Is there a complete gap above band 1 of a centred rectangular lattice with plane group cm?

An atom in the infinite continuum has H = −∇² + V with

V = −5 cos x cos y − 4 cos x sin 3y.

The coordinates are the phases bᵢ·r of the conventional cell's reciprocal basis, so ∇² = ∂x² + 0.5∂y², with energies in units of ħ²b₁²/2m. Reciprocal vectors G = (h, j) have integer entries with h + j even, and |G|² = h² + 0.5j². Bound Δ = min E₂(k) − max E₁(k), over the whole Brillouin zone of the primitive cell.

Bounds are rounded outwards (lower ones down, upper ones up), and squared distances are rounded up. Percentages and bounds on Δ come from the printed numbers, unless marked “before rounding” or “by slope”.

Term by term V ≥ −(5×1 + 4×1) = −9, and subdividing the cell proves V ≥ v = −8.41. Treated as separate oscillators (uncertified), the wells give Δ ≈ 3.2.

well at (in units of π) | per primitive cell | V | curvatures κ | quanta √(2κ) | lowest level
(0, 0.15) | 1 | −8.41 | 8.41, 19.9 | 4.10, 6.31 | −3.21
(0, 1.55) | 1 | −4.35 | 4.35, 16.8 | 2.95, 5.80 | 0.03

Symmetry and time reversal leave 1/4 of the zone, a quadrilateral with corners Γ = (0, 0), (0, 1), (3/4, 0) and (1/4, 1), where |k|² ≤ 9/16. Plane waves up to a cutoff give upper bounds. On the rest H(k) ≥ d(G) = (|G| − |k|max)² − 8.41. If every d exceeds −0.7, subtracting Σ V|G⟩⟨G|V/(d + 0.7) over them (Schur) gives a lower matrix, whose levels below −0.7 are lower bounds at every k. Where a coarse search puts the edges, the two matrices give:

G² up to | waves | least d | E₁ at (0, 1) | E₂ at (3/4, 0)
4 | 9 | (√5.5 − 0.750)² − 8.41 ≈ −5.9 | ≤ −2.52, no lower bound | ≤ −0.34, no lower bound
9.5 | 23 | (√12 − 0.750)² − 8.41 ≈ −1.0 | ≤ −3.53, no lower bound | ≤ −0.74, no lower bound
22 | 51 | (√24 − 0.750)² − 8.41 ≈ 8.8 | [−3.791, −3.769] | [−0.8648, −0.8581]
44 | 99 | (√48 − 0.750)² − 8.41 ≈ 29.8 | [−3.77999, −3.77988] | [−0.86123, −0.86119]

With 99 waves, the symmetry points and corners show that Δ ≤ −0.86 + 3.78 = 2.92:

k | levels for V = 0 | E₁ | E₂
Γ | 0, 3/2 (×4) | [−3.79, −3.78] | [−0.79, −0.78]
(1/2, 1/2) | 3/8 (×2) | [−3.79, −3.78] | [−0.86, −0.85]
(0, 1) | 1/2 (×2) | [−3.78, −3.77] | [−0.86, −0.85]
(3/4, 0) | 9/16 (×3) | [−3.79, −3.78] | [−0.87, −0.86]

In between, use that H(k) − |k|² is affine in k. Cut the domain into six cells and freeze the lowest state of each centre. Its energy is at least E₁ and convex in k, so the corners prove E₁ ≤ −3.65:

corners | top Ritz value there
Γ, (0, 1), (1/8, 1/2) | −3.65, −3.65, −3.77
Γ, (3/8, 0), (1/2, 1/2) | −3.68, −3.76, −3.68
Γ, (1/2, 1/2), (1/8, 1/2) | −3.68, −3.68, −3.76
(1/8, 1/2), (0, 1), (1/4, 1) | −3.72, −3.75, −3.75
(1/8, 1/2), (1/2, 1/2), (1/4, 1) | −3.73, −3.72, −3.72
(3/8, 0), (3/4, 0), (1/2, 1/2) | −3.74, −3.72, −3.72

For E₂, cut the domain afresh, and in each cell add to the lower matrix a large multiple of the projector on the centre's lowest state. That has rank one, so the least eigenvalue μ is still at most E₂. For any point c, μ − |k − c|² is concave in k, so its least value at the corners bounds the whole cell. With rounded entries this gives E₂ ≥ −0.98:

corners | μ there | c | squared distance to c | least difference
Γ, (0, 1), (1/8, 1/2) | −0.81, −0.89, −0.84 | (0, 0.58) | 0.17, 0.09, 0.02 | −0.98
Γ, (3/8, 0), (1/2, 1/2) | −0.80, −0.84, −0.88 | (0.3, 0.3) | 0.14, 0.06, 0.06 | −0.94
Γ, (1/2, 1/2), (1/8, 1/2) | −0.80, −0.88, −0.84 | (0.3, 0.3) | 0.14, 0.06, 0.06 | −0.94
(1/8, 1/2), (0, 1), (1/4, 1) | −0.84, −0.87, −0.87 | (0.13, 0.84) | 0.06, 0.03, 0.03 | −0.90
(1/8, 1/2), (1/2, 1/2), (1/4, 1) | −0.84, −0.86, −0.88 | (0.34, 0.75) | 0.08, 0.06, 0.04 | −0.92
(3/8, 0), (3/4, 0), (1/2, 1/2) | −0.85, −0.87, −0.86 | (0.59, 0.19) | 0.07, 0.05, 0.06 | −0.92

Conversely, E₁ ≥ −3.77999 at (0, 1) and E₂ ≤ −0.86119 at (3/4, 0), so Δ ≤ 2.91880. The slack is the distance to that, as a share of its size. Now bisect the worst cell repeatedly, each half keeping its parent's bound if that is better. Here the corner values and distances aren't rounded. For comparison, the last column uses only that √(E + 8.41) has slope at most 1 in k, with at least as many cells.

cells | max E₁ ≤ | min E₂ ≥ | Δ ≥ | slack | time | Δ ≥, by slope
2 + 2 | −3.55 | −1.09 | 2.46 | 16% | 29 ms | −1.76
6 + 6 | −3.65 | −0.98 | 2.67 | 8.5% | 0.1 s | −0.54
24 + 24 | −3.750 | −0.876 | 2.874 | 1.5% | 0.4 s | 1.23
100 + 100 | −3.7744 | −0.8615 | 2.9129 | 0.20% | 1.8 s | 2.15
400 + 100 | −3.77928 | −0.86142 | 2.91786 | 0.032% | 4.1 s | 2.54
1600 + 100 | −3.77988 | −0.86142 | 2.91846 | 0.012% | 12 s | 2.73

So 2.91846 ≤ Δ ≤ 2.91880, and the gap is complete. Before rounding, the cutoff's uncertainty in the two levels behind the upper bound makes up 40% of this interval. The cells that could still hold the edges are too spread out to locate them. The oscillator estimate is about 1.1 times the gap.

The same proof at other depths gives:

V scaled by | max E₁ | min E₂ | Δ
0.25 | [−0.09, −0.07] | [0.38, 0.39] | [0.45, 0.48]
0.5 | [−1.13, −1.11] | [0.07, 0.08] | [1.18, 1.21]
0.75 | [−2.39, −2.38] | [−0.36, −0.35] | [2.02, 2.04]
1 | [−3.77999, −3.77988] | [−0.86142, −0.86119] | [2.91846, 2.91880]